Bounds on the spin states of a square of two-orbital ions with four electrons

The cluster has eight orbitals and four electrons, with model parameters in eV:
- ions A, B, C and D: orbitals a and b at ε = 0; U = 3, J = 0.7
Each atom has Σ εᵢnᵢ + U Σ nᵢ↑nᵢ↓, plus Kanamori's (U − 5J/2)nᵢnⱼ − 2J Sᵢ·Sⱼ + J(c†ᵢ↑c†ᵢ↓cⱼ↓cⱼ↑ + h.c.) for each pair of its orbitals. The hopping −t Σσ (c†ᵢσ cⱼσ + h.c.) has t = 0.8 for A(a)–B(a), B(a)–C(a), C(a)–D(a) and A(a)–D(a); t = 0.4 for A(b)–B(b), B(b)–C(b), C(b)–D(b) and A(b)–D(b).

E(S) is this finite model's lowest energy with total spin S. Which spin is lowest, and how much of the Hilbert space does a proof need?

Bounds are rounded outwards (lower ones down, upper ones up). Unless stated otherwise, differences and percentages come from the printed numbers.

Write n(s) for an atom with n electrons and spin s. The atomic multiplets used below are
- A, B, C and D: 0(0) at 0; 1(1/2) at 0; 2(1) at 0.9; 2(0) at 2.3 and 3.7; 3(1/2) at 5.5

Sort the states of spin S into classes by the multiplet on each atom, merging classes that differ by a symmetry of the bond pattern. If a state's parts have lengths xₖ, then ⟨H⟩ ≥ Σ fₖxₖ² − 2Σ τₖₗxₖxₗ, where fₖ is class k's atomic energy and τₖₗ, for l < k, is the norm of the hopping between two classes. So this comparison matrix's lowest eigenvalue bounds E(S) from below. H also conserves the parity of the electron count in each of {A(a), B(a), C(a), D(a)} and {A(b), B(b), C(b), D(b)}, so each parity sector can have its own matrix, and E(S) is at least the least of their bounds. Numerically a lowest state lies in (even, even) for S = 0, 1 and 2. There the matrix has 18 classes for S = 0, 13 classes for S = 1 and five classes for S = 2, of which the table lists the main ones.

class | A B C D | f | τ to earlier rows, S = 0 | τ to earlier rows, S = 1 | τ to earlier rows, S = 2 | x² at the bound, S = 0 | true weight
1 | 1(1/2) 1(1/2) 1(1/2) 1(1/2) | 0 | – | – | – | 0.296 | 0.267
2 | 2(1) 1(1/2) 0(0) 1(1/2) | 0.9 | – | – | – | 0.075 | 0.107
3 | 2(1) 1(1/2) 1(1/2) 0(0) | 0.9 | 1.90 to 1, 1.34 to 2 | 1.86 to 1, 1.70 to 2 | 2.09 to 1, 1.79 to 2 | 0.224 | 0.354
4 | 2(1) 0(0) 2(1) 0(0) | 1.8 | 1.79 to 3 | 1.79 to 3 | 1.79 to 3 | 0.020 | 0.044
5 | 2(1) 2(1) 0(0) 0(0) | 1.8 | 1.26 to 3 | 1.26 to 3 | 1.26 to 3 | 0.017 | 0.034
6 | 2(0) 1(1/2) 0(0) 1(1/2) | 2.3 | 1.10 to 3 | 1.10 to 3 | no such state | 0.054 | 0.039
7 | 2(0) 1(1/2) 1(1/2) 0(0) | 2.3 | 2.16 to 1, 1.10 to 2, 1.83 to 6 | 1.76 to 1, 0.894 to 2, 1.83 to 6 | no such state | 0.150 | 0.082
8 | 2(1) 0(0) 2(0) 0(0) | 3.2 | no such state | 1.26 to 3, 1.26 to 7 | no such state | – | –
9 | 2(1) 2(0) 0(0) 0(0) | 3.2 | no such state | 0.894 to 3, 0.894 to 7 | no such state | – | –
10 | 2(0) 1(1/2) 0(0) 1(1/2) | 3.7 | 0.980 to 3, 0.632 to 7 | 0.980 to 3, 0.632 to 7 | no such state | 0.026 | 0.012
11 | 2(0) 1(1/2) 1(1/2) 0(0) | 3.7 | 2.09 to 1, 0.775 to 2, 0.632 to 6, 1.70 to 10 | 1.70 to 1, 0.705 to 2, 0.632 to 6, 1.70 to 10 | no such state | 0.075 | 0.022
12 | 3(1/2) 0(0) 1(1/2) 0(0) | 5.5 | 1.39 to 3, 0.894 to 7, 0.800 to 11 | 1.39 to 3, 0.894 to 7, 0.800 to 11 | no such state | 0.020 | 0.015
13 | 3(1/2) 1(1/2) 0(0) 0(0) | 5.5 | 1.10 to 2, 1.55 to 5, 0.894 to 6, 0.800 to 10, 1.13 to 12 | 0.997 to 2, 1.26 to 5, 0.894 to 6, 1.26 to 9, 0.800 to 10, 1.13 to 12 | no such state | 0.016 | 0.015
14 | 2(0) 0(0) 2(0) 0(0) | 6 | 1.26 to 7, 1.26 to 11 | no such state | no such state | 0.007 | <10⁻⁵
the rest | … | … | … | … | … | 0.020 | 0.009

With their entries unrounded, the whole matrices' lowest eigenvalues are at least −4.234, −4.074 and −2.690. Next, keep all states below a cut in f. Alone they give an upper bound. Keeping their coupling to the rest, whose own block is replaced by floors from its comparison matrix, gives a lower bound. For S = 0 the cuts keep 80, 182, 302 and 332 of 336 states. The last row is a verified diagonalization, and the others took 0.7 s in all.

method | E(0) | E(1) | E(2)
classes by charge alone | ≥ −4.140 | ≥ −3.732 | ≥ −2.690
classes by multiplet | ≥ −4.309 | ≥ −4.291 | ≥ −2.690
classes by multiplet and parity | ≥ −4.234 | ≥ −4.074 | ≥ −2.690
cut at 1 eV | [−3.804, −1.758] | [−2.985, −1.649] | [−1.845, −1.791]
cut at 3 eV | [−3.321, −2.618] | [−2.695, −2.244] | [−1.845, −1.844]
cut at 6 eV | [−3.064, −3.050] | [−2.581, −2.580] | [−1.845, −1.844]
cut at 10 eV | [−3.064, −3.060] | [−2.581, −2.580] | [−1.845, −1.844]
all states | [−3.0636, −3.0635] | [−2.5806, −2.5805] | [−1.8443, −1.8442]

For S = 0 the multiplet bound in the sector shown misses the last row's upper end by 1.1705 eV, or 38% of |E(0)|, which measures the gain from hopping. Making the true state's couplings between classes all negative accounts for <0.1% of the unrounded slack; that part is interference around loops of classes. Finer classes needn't help: for S = 0 and 1, splitting the charge classes by multiplet lowers the bound. The ground state is a singlet, and the triplet is 482.9 to 483.1 meV higher. Given its upper bound, the rows down to the cut at 1 eV already exclude the other spins shown.

With every hopping scaled, the bound by multiplet and parity and a numerical eigenvector give these brackets.

factor | E(0) | E(1) | E(2) | width/|E(0)|
0.25 | [−0.448, −0.300] | [−0.410, −0.252] | [−0.306, −0.247] | 49%
0.5 | [−1.520, −1.072] | [−1.464, −0.893] | [−1.019, −0.730] | 42%
1.5 | [−7.192, −5.244] | [−6.859, −4.431] | [−4.420, −3.009] | 37%
2 | [−10.239, −7.505] | [−9.701, −6.343] | [−6.165, −4.189] | 36%